Cutting a C₂₄H₁₆ hydrocarbon with five hexagons into fragments: lower bounds in the Hubbard model

The molecule is C₂₄H₁₆, with the SMILES C=C1C2=CC=CC=C2C2=CC=C(C3=CC=CC=C3)C3=C2C1=CC=C3. Its 24 carbons, numbered in that order, have one π orbital each, and the 28 bonds are 1–2–…–18, 19–20–21–22–23–24, 2–21, 3–8, 9–20, 12–19, 13–18 and 19–24. The Hamiltonian is H = −Σ tᵢⱼhᵢⱼ + U Σ nᵢ↑nᵢ↓, where hᵢⱼ = Σσ (c†ᵢσ cⱼσ + h.c.) hops along a bond. The hopping tᵢⱼ is 1.1 on 1–2, 0.9 on 2–3, 2–21, 8–9 and 12–13, and 1 on the other bonds, with U = 3.

We bound E₀, the lowest energy of this finite lattice model with 24 π electrons, using interacting pieces of at most six atoms.

Bounds are rounded outwards (lower ones down, upper ones up), unless marked “about”. Gaps and percentages come from the printed numbers.

From above, the best determinant found, which breaks spin symmetry with |n↑ − n↓| up to 0.74, gives −16.062 and a matrix-product state of bond dimension 300 gives E₀ ≤ −18.799, with a hopping energy of −29.6. For a lower bound, put xᵢ = nᵢ − 1 and qᵢ = xᵢ²/2. Since Σxᵢ = 0, the on-site terms equal 3Σqᵢ. If H is cut into pieces, E₀ is at least the sum of their lowest eigenvalues, each taken over all electron numbers N and spins S (Anderson's bound).

Start with the bonds. Each term is shared equally among those of the 28 pieces that contain it. Like pieces share a row.

piece | how many | N, S | energy ≥
−1.1h₁₂ + 3q₁ + q₂ | 1 | 2, 0 | −1.4167
−0.9h₂₃ + q₂ + q₃ | 4 | 2, 0 | −1.3682
−h₃₄ + q₃ + (3/2)q₄ | 8 | 2, 0 | −1.4704
−h₃₈ + q₃ + q₈ | 5 | 2, 0 | −1.5616
−h₄₅ + (3/2)(q₄ + q₅) | 10 | 2, 0 | −1.3861

So E₀ ≥ −1.4167 − 4×1.3682 − 8×1.4704 − 5×1.5616 − 10×1.3861 = −40.3217. The pieces' ground states disagree: ⟨q₂⟩ is 0.147 in {1, 2} but 0.183 in {2, 21} (the symmetry-averaged trial state has 0.147). Moving a little of a term to the piece where it contributes the higher energy raises the sum.

The next table tunes the shares, then adds a free-electron piece that spans the whole graph (its minimum is −Σ|one-electron levels|), and then lets overlapping pieces trade terms Sᵢ·Sⱼ, xᵢxⱼ and longer hops that cancel in the sum. A piece that lies inside a larger one is dropped. A linking piece is a bond that those rings miss, with its neighbours if that makes at most six.

pieces | how many | atoms in each | equal | tuned | free piece | trades | gap/hopping energy | seconds
bonds | 28 | 2 | −40.33 | −40.26 | −28.83 | −28.83 | 34% | 2.7
stars (an atom and its neighbours) | 23 | 3–4 | −24.45 | −22.00 | −22.00 | −21.90 | 10% | 5.2
connected triples | 41 | 3 | −27.17 | −25.18 | −23.82 | −23.75 | 17% | 11
hexagons with linking pieces | 7 | 4–6 | −22.57 | −21.72 | −21.35 | −21.18 | 8.0% | 15
connected sets of four | 71 | 4 | −27.33 | −21.55 | −21.55 | −20.85 | 6.9% | 110
bonds with all their neighbours | 27 | 4–6 | −24.32 | −21.22 | −21.22 | −20.25 | 4.9% | 120

For the bonds with all their neighbours, the three steps remove 56%, 0% and 18% of the equal shares' gap. The connected sets of four end above the hexagons with linking pieces, although the latter have up to six atoms. Without the free piece, the tuned bonds do worse than simply dropping U, which gives about −33.23.

Here is a whole certificate on the hexagons with linking pieces, with the shares from the column “free piece” rounded. A piece's slack is its mean in the trial state less its bound.

piece | copies | N, S | energy ≥ | slack
−1.1h₁₂ − 0.7(h₂₃ + h₂,₂₁) + 3(q₁ + q₂) | 1 | tie, 3 to 5 electrons | −1.915 | 0.198
−0.1(h₃₈ + h₂₀,₂₁) − 0.3h₈₉ − 0.2h₉,₂₀ + 0.2(q₃ + q₂₁) + 0.8q₈ + 1.2q₉ + 0.7q₂₀ | 1 | 5, 1/2 | −0.435 | 0.348
−0.9(h₃₄ + h₆₇) − 0.6h₃₈ − (h₄₅ + h₅₆) − 0.7h₇₈ + 2.8q₃ + 3(q₄ + q₅ + q₆ + q₇) + 2.2q₈ | 1 | 6, 0 | −3.546 | 0.241
−0.7h₉,₁₀ − 0.3h₉,₂₀ − h₁₀,₁₁ − 0.5h₁₁,₁₂ − 0.1h₁₂,₁₉ + 1.8q₉ + 3(q₁₀ + q₁₁) + 0.2q₁₂ + 0.3q₂₀ | 1 | 6, 0 | −1.888 | 0.216
−0.5(h₁₁,₁₂ + h₁₃,₁₄ + h₁₃,₁₈) − 0.9h₁₂,₁₃ − 0.6h₁₂,₁₉ + 2.8q₁₂ + 2.6q₁₃ + 0.1(q₁₄ + q₁₈) + 0.8q₁₉ | 1 | 6, 0 | −2.199 | 0.377
−0.5(h₁₃,₁₄ + h₁₃,₁₈) − (h₁₄,₁₅ + h₁₅,₁₆ + h₁₆,₁₇ + h₁₇,₁₈) + 0.4q₁₃ + 2.9(q₁₄ + q₁₈) + 3(q₁₅ + q₁₆ + q₁₇) | 1 | 6, 0 | −3.698 | 0.092
−0.5h₁₉,₂₀ − 0.7h₁₉,₂₄ − 0.6h₂₀,₂₁ − 0.8h₂₁,₂₂ − (h₂₂,₂₃ + h₂₃,₂₄) + 2.2q₁₉ + 2q₂₀ + 2.8q₂₁ + 3(q₂₂ + q₂₃ + q₂₄) | 1 | 6, 0 | −3.111 | 0.487
−0.2(h₂₃ + h₂,₂₁ + h₂₁,₂₂) − 0.1(h₃₄ + h₆₇) − 0.3(h₃₈ + h₇₈ + h₉,₁₀ + h₁₂,₁₉ + h₁₉,₂₄ + h₂₀,₂₁) − 0.6h₈₉ − 0.5(h₉,₂₀ + h₁₉,₂₀) | 1 | free | −4.642 | 0.674

So E₀ ≥ −1.915 − 0.435 − 3.546 − 1.888 − 2.199 − 3.698 − 3.111 − 4.642 = −21.434. The slacks add up to 2.633, which is this certificate's gap up to rounding, and 26% of that lies in the free piece. The best entry in the table of all the cuts gives −20.25 ≤ E₀ ≤ −18.799.